Weighted clusters for a Kitaev–Heisenberg-type model on the hyperhoneycomb lattice, K = (−1, −1, −1), J = 0.2

Spins 1/2 with Pauli matrices σ = (X, Y, Z) sit on the infinite hyperhoneycomb lattice (the three-coordinated net (10,3)-b). Its 3D cell has eight sites (A1 to A4, B1 to B4), and A2(0,−1,0) is A2 shifted by (0,−1,0) cells. Each cell's twelve bonds form three symmetry classes:
class 1, K₁ = −1: x-bonds A1–B1, A2–B3, A3–B2, A4–B4 (making dimers)
class 2, K₂ = −1: y-bonds A1–A2(0,−1,0), A3–A4(0,−1,0); z-bonds A1–A2, A3–A4 (making chains)
class 3, K₃ = −1: y-bonds B1–B2, B3–B4(−1,0,−1); z-bonds B1–B2(−1,0,0), B3–B4(0,0,−1) (making chains)
H = Σ K σᵞᵢσᵞⱼ + J Σ σᵢ·σⱼ counts each bond once, with J = 0.2. Here γ is the bond's own axis. Bound the ground-state energy per site, e.

Bounds are rounded outwards (lower ones down, upper ones up). Unless stated otherwise, gaps and percentages come from the printed numbers.

Let k₁, k₂, k₃ be the means of ⟨σᵞσᵞ⟩ over each class and c₁, c₂, c₃ those of ⟨σ·σ⟩ over each class. Then e = −0.5 k₁ − 0.5 k₂ − 0.5 k₃ + 0.1 c₁ + 0.1 c₂ + 0.1 c₃. A symmetry that permutes the bonds' axes permutes X, Y and Z with them, by a rotation that includes time reversal if the permutation is odd. One bond is diagonal in Bell states, with levels 0.4, 1.2, −0.8, −0.8. Term by term, e ≥ −(3/2) × 0.8 = −1.2000.

Any state bounds e from above. These repeat a unit along the given cell vectors, perhaps with commuting or disjoint gates on top, so that interval arithmetic can evaluate them on the infinite lattice.
optimized unit | repeated by | e ≤
eight unentangled spins | (1,0,0) (0,1,0) (0,0,1) | −0.6 + 10⁻⁶
eight spins with 12 commuting gates exp(−iθSᶻSᶻ), one a bond, in local axes | (1,0,0) (0,1,0) (0,0,1) | −0.6853
one 16-site cluster | (2,0,0) (1,0,−1) (0,1,0) | −0.6569
one 16-site cluster joined by four 4-site gates | (2,0,0) (1,0,−1) (0,1,0) | −0.6897

For Anderson's cluster bound, spread one cell's total couplings, −4 for k₁, −4 for k₂, −4 for k₃, 0.8 for c₁, 0.8 for c₂ and 0.8 for c₃, over the matching terms in a cluster, to make an operator W. Averaged over its symmetry copies, ⟨W⟩ = 8e in the ground state, so e ≥ λ/8 for its lowest eigenvalue λ. The weights can be tuned, and other terms added with weights that cancel over equivalent places, since neither changes that average. These are four of 34 clusters tried with tuned weights, each the best trade-off of bound and simplicity in its size range, except IV, picked as a weaker contrast:
I, A1 with its three neighbours and four further sites: A1, B1, A2, A2(0,−1,0), B2, B2(−1,0,0), A1(0,1,0), A1(0,−1,0)
II, A1 with its three neighbours and six further sites: A1, B1, A2, A2(0,−1,0), B2, B2(−1,0,0), B3, B3(0,−1,0), A1(0,1,0), A1(0,−1,0)
III, B1 with two of its three neighbours and eight further sites: B1, B2, B2(−1,0,0), A3, A3(−1,0,0), B1(1,0,0), B1(−1,0,0), A4, A4(−1,−1,0), A4(−1,0,0), A4(0,−1,0)
IV, A1 with two of its three neighbours and eight further sites: A1, A2, A2(0,−1,0), B3, B3(0,−1,0), A1(0,1,0), A1(0,−1,0), B1(0,1,0), B1(0,−1,0), B2(0,1,0), B2(−1,−1,0)

The table has certified lower bounds on e, with the number of free weights in brackets. The gap is from a row's best bound to the best trial state's energy, relative to that energy's magnitude, 0.6897.
cluster | sites | bonds by class | equal weights | tuned weights | added pair terms | gap | seconds
I | 8 | 1+4+2 | −0.7993 | −0.7548 (2) | −0.7457 (7) | 8.1% | 0.3
II | 10 | 3+4+2 | −0.7811 | −0.7383 (4) | −0.7288 (20) | 5.7% | 0.8
III | 11 | 2+4+4 | −0.7560 | −0.7493 (4) | −0.7371 (28) | 6.9% | 7
IV | 11 | 4+4+2 | −0.8545 | −0.8438 (4) | −0.8098 (24) | 17% | 4
On II, tuned weights close 47% of the gap from −0.7811 and added pair terms 10%. The 10 sites of II beat the 11 of IV by 0.081.

Number the sites of II from 1 to 10. Each row's terms share its weight evenly.
for | terms | equal weight | mean in a ground state of that W | tuned weight
k₁ | 1–2 | −4/3 | 0.374 | −2.85
k₁ | 3–7, 4–8 | −8/3 | 0.806 | −1.15
k₂ | 1–3, 1–4 | −2 | 0.314 | −2.88
k₂ | 3–9, 4–10 | −2 | 0.475 | −1.12
k₃ | 2–5, 2–6 | −4 | 0.645 | −4
c₁ | 1–2 | 4/15 | 0.031 | 0.5
c₁ | 3–7, 4–8 | 8/15 | 0.679 | 0.3
c₂ | 1–3, 1–4 | 0.4 | −0.208 | 0.54
c₂ | 3–9, 4–10 | 0.4 | 0.025 | 0.26
c₃ | 2–5, 2–6 | 0.8 | 0.327 | 0.8
Equal weights let k₁ be 0.374 on 1–2 but 0.806 on the equivalent 3–7. Tuning gives these two terms the weights −2.9 and −0.58, and both means become 0.471 in a mixture of the tuned W's lowest states. With these rounded weights, interval Cholesky factorization proves W ≥ −5.9064, so e ≥ −0.7383.

That optimum still tells apart operators that the lattice makes equivalent. Added terms equalize the sets (a), (b) and (c) in turn, each the best of up to four tried, using five of the 16 further free weights.
set | added terms | mean just before its turn | weight
(a) | Y₁Y₉, Z₁Z₁₀ | −0.438 | −0.26
(a) | Y₁Y₁₀, Z₁Z₉ | −0.255 | 0.3
(a) | Y₃Y₄, Z₃Z₄ | −0.318 | −0.04
(b) | X₁X₇, X₁X₈ | −0.320 | −0.27
(b) | X₂X₃, X₂X₄ | −0.124 | 0.26
(b) | X₇X₉, X₈X₁₀ | −0.093 | 0.01
(c) | Y₁Y₃, Z₁Z₄ | −0.315 | 0.16
(c) | Y₄Y₁₀, Z₃Z₉ | −0.429 | −0.16
The ten earlier weights are now −3.21, −0.79, −3.32, −0.68, −4, 0.73, 0.07, 0.83, −0.03, 0.8. With this rounding, W ≥ −5.8446, so e ≥ −0.7306, a gain of 0.0077. With unrounded weights, the three steps bring 37%, 47% and 16% of the gain. The table's −0.7288 comes from a separate certificate, with all 20 free weights tuned to seven decimals.

The best lower bound is the table's entry for II with added pair terms, whose certificate isn't printed. So −0.7288 ≤ e ≤ −0.6897, which is 0.0897 to 0.1288 below the unentangled state's −0.6. Diagonalizing 16 sites with periods (1,1,0) (1,−1,0) (0,0,1) gives an uncertified −0.6965.
uncertified mean | optimum of cluster II | best trial state | difference × coefficient in e
k₁ | 0.4064 | 0.8256 | −0.2096
k₂ | 0.5525 | 0.2926 | 0.1300
k₃ | 0.6246 | 0.2937 | 0.1655
c₁ | −0.0578 | 0.8023 | 0.0860
c₂ | 0.2958 | −0.3212 | −0.0617
c₃ | 0.3917 | −0.3186 | −0.0710
The last column adds up to 0.0392, which differs from cluster II's gap of 0.0391 owing to rounding.

Retuning cluster II, without added terms, at other values of J gives these bounds, beside some of its uncertified means:
J | e ≥ | c₁ | c₂ | c₃
−0.4 | −1.3173 | 0.90 | 0.87 | 0.86
−0.2 | −1.0624 | 0.83 | 0.80 | 0.82
0 | −0.8302 | 0.53 | 0.56 | 0.54
0.4 | −0.7184 | −0.55 | 0.04 | 0.21
0.6 | −0.8227 | −0.94 | −0.33 | −0.69
1 | −1.6055 | −1.50 | −1.46 | −1.62
Used as a trial state at another J, the original ground state has energy e + (0.5 c₁ + 0.5 c₂ + 0.5 c₃)(J − 0.2), which can't be below that row's bound. Since e ≤ −0.6897, J = 0.4 gives 0.5 c₁ + 0.5 c₂ + 0.5 c₃ ≥ (−0.7184 + 0.6897)/0.2 ≥ −0.144 and J = 0 gives 0.5 c₁ + 0.5 c₂ + 0.5 c₃ ≤ (−0.8302 + 0.6897)/(−0.2) ≤ 0.703.